Lower bounds from smaller clusters, for a biexciton with hole masses 10 and 1 and electron masses 2 and 1.5 in a plane

Four point charges move in a continuous plane, with H = Σ pᵢ²/2mᵢ + Σᵢ<ⱼ qᵢqⱼ/rᵢⱼ and ħ = 1. Particles 1 to 4 have charges +1, −1, −1, +1 and masses 10, 2, 1.5, 1. E is the bottom of the spectrum, at zero total momentum. Labels such as 12 name groups of particles. Bound E by splitting H.

Bounds are rounded outwards (lower ones down, upper ones up). Gaps, and percentages of them, come from the printed numbers.

If H is split into pieces, E is at least the sum of their ground energies. An attraction −g/r with kinetic energy νk²/2, where the momentum k is conjugate to the separation, has the ground energy −2g²/ν. An isolated pair has ν = 1/mᵢ + 1/mⱼ:
attracting pairs | g | ν | energy alone
12 | 1 | 0.6 | −10/3
13 | 1 | 23/30 | −60/23
24 | 1 | 1.5 | −4/3
34 | 1 | 5/3 | −1.2

Drop the repulsions (14, 23) and divide each particle's kinetic energy equally among its attractions. Rounded down, the pairs get ν₁₂ = 0.3; ν₁₃ = 0.3833; ν₂₄ = 0.75; ν₃₄ = 5/6, so E ≥ −2[1/0.3 + 1/0.3833 + 1/0.75 + 1/(5/6)] ≥ −16.952. Better, particle 1 gives 0.67 to 12 and 0.33 to 13; 2 gives all to 12; 3 gives 0.8 to 13 and 0.2 to 34; 4 gives 0.57 to 24 and 0.43 to 34. Then ν₁₂ = 0.567; ν₁₃ = 0.5663; ν₂₄ = 0.57; ν₃₄ = 0.5633, and E ≥ −2[1/0.567 + 1/0.5663 + 1/0.57 + 1/0.5633] ≥ −14.119.

At zero total momentum p₁ can be eliminated, and any combination Σcₙpₙ with cⱼ − cᵢ = 1 (and c₁ = 0) is conjugate to the separation of i and j. A semidefinite program picks
k₁₂ = p₂ + 0.14p₃ + 0.36p₄, ν₁₂ = 0.538
k₁₃ = 0.1p₂ + p₃ + 0.31p₄, ν₁₃ = 0.643
k₂₄ = −0.23p₂ + 0.11p₃ + 0.77p₄, ν₂₄ = 0.898
k₃₄ = 0.07p₂ − 0.32p₃ + 0.68p₄, ν₃₄ = 0.938
To three decimals, Σνk² is 0.597p₂² + 0.76p₃² + 1.098p₄² + 0.192p₂·p₃ + 0.198p₂·p₄ + 0.197p₃·p₄, and twice the kinetic energy is 0.6p₂² + 0.767p₃² + 1.1p₄² + 0.2p₂·p₃ + 0.2p₂·p₄ + 0.2p₃·p₄. Unrounded, the latter minus the former is positive semidefinite. So E ≥ −2[1/0.538 + 1/0.643 + 1/0.898 + 1/0.938] ≥ −11.188.

A triple can also keep part of a repulsion. Each takes a positive part of the kinetic form, which fixes its three ν (rounded here, with their shares of the isolated values; the rest of each is spent in triples that lack that pair). Its energy is at least inf (hφ)/φ for its Hamiltonian h and any φ > 0 (Barta). Here log φ is a polynomial of 255 terms in compactified distances, and Bernstein expansions verify the infimum. With optimized shares:
123: potential −0.63/r₁₂ − 0.74/r₁₃ + 0.83/r₂₃, with ν₁₂ = 0.3522 (59%), ν₁₃ = 0.4774 (62%), ν₂₃ = 0.4547 (39%). Its pair 13 alone would have −2.294, and the triple is above −2.3320.
124: potential −0.37/r₁₂ − 0.78/r₂₄ + 0.62/r₁₄, with ν₁₂ = 0.2401 (40%), ν₂₄ = 0.8428 (56%), ν₁₄ = 0.2732 (25%). Its pair 24 alone would have −1.444, and the triple is above −1.4690.
134: potential −0.26/r₁₃ − 0.67/r₃₄ + 0.38/r₁₄, with ν₁₃ = 0.2540 (33%), ν₃₄ = 0.8781 (53%), ν₁₄ = 0.2281 (21%). Its pair 34 alone would have −1.022, and the triple is above −1.0445.
234: potential −0.22/r₂₄ − 0.33/r₃₄ + 0.17/r₂₃, with ν₂₄ = 0.3817 (25%), ν₃₄ = 0.5052 (30%), ν₂₃ = 0.0302 (2.6%). Its pair 34 alone would have −0.4311, and the triple is above −0.6091, by a smaller φ of 71 terms.
So E ≥ −2.3320 − 1.4690 − 1.0445 − 0.6091 ≥ −5.455.

From above, 200 correlated Gaussians give E ≤ −4.732, in ball arithmetic. Relative to that energy:
pieces | E ≥ | gap | seconds
pairs, equal shares | −16.952 | 258% | –
pairs, tuned shares | −14.119 | 198% | –
pairs, mixed momenta | −11.188 | 136% | 0.04
triples | −5.455 | 15% | 280
Thus −5.455 ≤ E ≤ −4.732, from the row for triples. Triples close 89% of the gap that pairs leave.

The rest is uncertified. The triples' own trial energies add up to −5.326, so up to about 18% of their gap comes from bounding them, and the rest from the splitting. With the repulsions dropped, the best triples would give about −10.7. In the Gaussian state the repulsion is 1.54 (14) and 1.77 (23), or 51% of the pairs' gap of 6.456. Each triple's mean in that state exceeds its bound. The last column is the loss, relative to |E|, of the best splitting without that triple and its copies.
triple | mean | excess, over all copies | loss without it
123 | −2.1512 | 0.1808 | 26%
124 | −1.2659 | 0.2031 | 16%
134 | −0.8761 | 0.1684 | 8.9%
234 | −0.4389 | 0.1702 | 5.4%

The relaxations' optimal ⟨1/r⟩, beside the Gaussian state's:
pairs | coupling | pairs' optimum | triples' optimum | Gaussians
12 | −1 | 7.43 | 5.1 | 5.72
13 | −1 | 6.22 | 3.4 | 2.93
14 | +1 | dropped | 1.4 | 1.54
23 | +1 | dropped | 1.4 | 1.77
24 | −1 | 4.45 | 2.4 | 1.87
34 | −1 | 4.26 | 2.5 | 2.26